Ground-space overlaps and the gap of a 5-state chain with a matrix-product ground state

On an infinite chain with the states |0⟩, |1⟩, |2⟩, |3⟩, |4⟩, Ω has amplitudes ⋯A(s₁)A(s₂)⋯, where
A(0) = [[2,0,0], [0,2,0], [0,0,1]]
A(1) = [[0,0,1], [−1,0,0], [0,1,0]]
A(2) = [[1,0,0], [0,−1,0], [0,0,1]]
A(3) = [[0,1,0], [0,0,1], [−2,0,0]]
A(4) = [[0,1,0], [0,0,−1], [1,0,0]]
In H = Σhᵢ, each h projects 2 adjacent sites on the kernel of their density matrix in Ω. Bound the bulk gap Δ.

All bounds are rounded outwards (lower ones down, upper ones up). Percentages come from the printed bounds.

The entries of A(s₁)A(s₂) give the 2-site states that occur in Ω:
(1,1): 4|00⟩ + 2|02⟩ − 2|13⟩ + |14⟩ + 2|20⟩ + |22⟩ − |31⟩ − |41⟩
(1,2): 2|03⟩ + 2|04⟩ + |11⟩ + |23⟩ + |24⟩ + 2|30⟩ − |32⟩ + 2|40⟩ − |42⟩
(1,3): 2|01⟩ + |10⟩ + |12⟩ + |21⟩ + |33⟩ − |34⟩ + |43⟩ − |44⟩
(2,1): −2|01⟩ − 2|10⟩ − |12⟩ + |21⟩ − 2|33⟩ + |34⟩ + 2|43⟩ − |44⟩
(2,2): 4|00⟩ − 2|02⟩ − |13⟩ − |14⟩ − 2|20⟩ + |22⟩ + |31⟩ − |41⟩
(2,3): 2|03⟩ − 2|04⟩ − |11⟩ − |23⟩ + |24⟩ + |30⟩ + |32⟩ − |40⟩ − |42⟩
(3,1): −2|03⟩ + |04⟩ − |11⟩ − 2|23⟩ + |24⟩ − 4|30⟩ − 2|32⟩ + 2|40⟩ + |42⟩
(3,2): |01⟩ + 2|10⟩ − |12⟩ + |21⟩ − 2|33⟩ − 2|34⟩ + |43⟩ + |44⟩
(3,3): |00⟩ + |02⟩ + |13⟩ − |14⟩ + |20⟩ + |22⟩ − 2|31⟩ + |41⟩
They span 9 of 25 dimensions. Products of length 2 span all 3×3 matrices and 3 sites have exactly 9 zero-energy states. So on any longer stretch those differ only by their end indices, and Ω is the infinite chain's only one.

Lower bounds. Let εₘ be the least nonzero level of m consecutive terms with open ends. Terms more than 1 apart commute, so their products are ≥ 0, and ‖h‖ ≤ 1. Squaring the block and adding its translates, as Knabe did, then gives Δ ≥ (mεₘ − 1)/(m − 1), which no length below makes positive. A semidefinite program also finds a γ for which H² − γH splits into positive m-term pieces and positive distant products, so Δ ≥ γ.
m | largest matrix | εₘ ≥ | unknowns in the program | γ | seconds
2 | 42 | 0.1294 | 51 | fails (≈ −0.44) | 0.05
3 | 209 | 0.1208 | 2301 | 0.0759 | 6

The transfer map E(X) = ΣA(s)XA(s)ᵀ is [[5,2,1], [1,5,2], [5,1,2]] on X₁₁,X₂₂,X₃₃ and [[3,0,−1], [−1,1,−3], [−1,1,3]] on X₁₂,X₂₃,X₃₁ (likewise transposed). From (x − 2)²(x − 8)(x³ − 7x² + 17x − 18)² = 0 its top eigenvalue is λ = 8, with left eigenvector L = diag(16, 13, 7) and right R = diag(1, 1, 1). The next in modulus is 3.74, so the correlation length is 1.32.

Inner products of n-site ground states are entries of Eⁿ, here block by block:
E²: [[32,21,11], [20,29,15], [36,17,11]]; [[10,−1,−6], [−1,−2,−11], [−7,4,7]]
E³: [[236,180,96], [204,200,108], [252,168,92]]; [[37,−7,−25], [10,−13,−26], [−32,11,16]]
They fix δ = ‖G_XY G_YZ − G_XYZ‖, where G projects on the zero-energy states of adjacent stretches X, Y, Z. Following Fannes, Nachtergaele and Werner, cover the chain by blocks XY of m terms, s = |X| = |Z| sites apart. Each is at least εₘ(1 − G), and those projectors add up to an operator with gap at least 1 − 2δ. Averaging over the s placements gives Δ ≥ (s/m)εₘ(1 − 2δ):
2+1+2 sites: δ ≤ 0.745, no bound
2+2+2 sites: δ ≤ 0.355, Δ ≥ (2/3)·0.1208·0.29 ≥ 0.0233
Nachtergaele's martingale method instead sorts an excitation by the leftmost site Z at which it leaves the ground space. If YZ has n sites and m terms, X is infinite and δ√n < 1, then Δ ≥ εₘ(1 − δ√n)²/m:
∞+2+1 sites: δ ≤ 0.352, δ√3 ≤ 0.61, Δ ≥ 0.1294·0.39²/2 ≥ 0.00984
∞+3+1 sites: δ ≤ 0.143, δ√4 ≤ 0.286, Δ ≥ 0.1208·0.714²/3 ≥ 0.0205

One site has density matrix [[123,0,13,0,0], [0,36,0,0,0], [13,0,36,0,0], [0,0,0,57,−11], [0,0,0,−11,36]]/288. A single mode Σₓe^(ikx)(Oₓ − ⟨O⟩)Ω is orthogonal to Ω, so Δ is at most its energy f/S, where f and S are the Fourier sums over all x of ⟨O₀†HOₓ⟩ and of the connected Cₓ = ⟨O₀†Oₓ⟩. Cₓ and S come from unrounded values. The 9 best distinct bounds from the |s⟩⟨t|, with k the best multiple of π/2 or π/3 for each O:
O | ⟨O⟩ | C₀, C₁, C₂ | f | k | S | Δ ≤
|0⟩⟨0| | 41/96 | 0.245, 203/9216, 7/4608 | 0.3194 − 0.06706 cos k | 0 | 0.2892 | 0.873
|0⟩⟨1| | 0 | 1/8, 49/1152, 0.0224 | 0.1005 + 0.005529 cos k | 0 | 107/364 | 0.361
|0⟩⟨2| | 13/288 | 0.123, 0.0513, 29/1296 | 0.0972 + 0.0155 cos k | 0 | 0.294 | 0.384
|0⟩⟨3| | 0 | 19/96, 73/1152, 197/4608 | 0.1624 + 0.0009423 cos k | 0 | 0.4797 | 0.341
|0⟩⟨4| | 0 | 1/8, 13/288, 0.0208 | 0.0980 + 0.0199 cos k | 0 | 0.271 | 0.436
|3⟩⟨0| | 0 | 41/96, 73/1152, 197/4608 | 0.465 − 0.0611 cos k | 0 | 0.709 | 0.570
|3⟩⟨2| | 0 | 1/8, −1/2304, −1/288 | 0.1355 − 0.04233 cos k | 0 | 743/6552 | 0.822
|3⟩⟨4| | −11/288 | 0.124, −0.00319, −95/10368 | 0.1398 − 0.04148 cos k | π/3 | 0.1390 | 0.857
|4⟩⟨0| | 0 | 41/96, 13/288, 0.0208 | 0.5463 − 0.04055 cos k | 0 | 67/117 | 0.884
Optimizing a plane wave of one tensor that replaces the A's on 1, 2, 3 sites (36, 180, 900 parameters, 6 s) gives Δ ≤ 0.145, 0.140, 0.139 at k = 0.

So 0.0759 ≤ Δ ≤ 0.139, a width of 45% of the upper bound. Overlapping blocks reach 17% of the upper bound, and the martingale method 15%.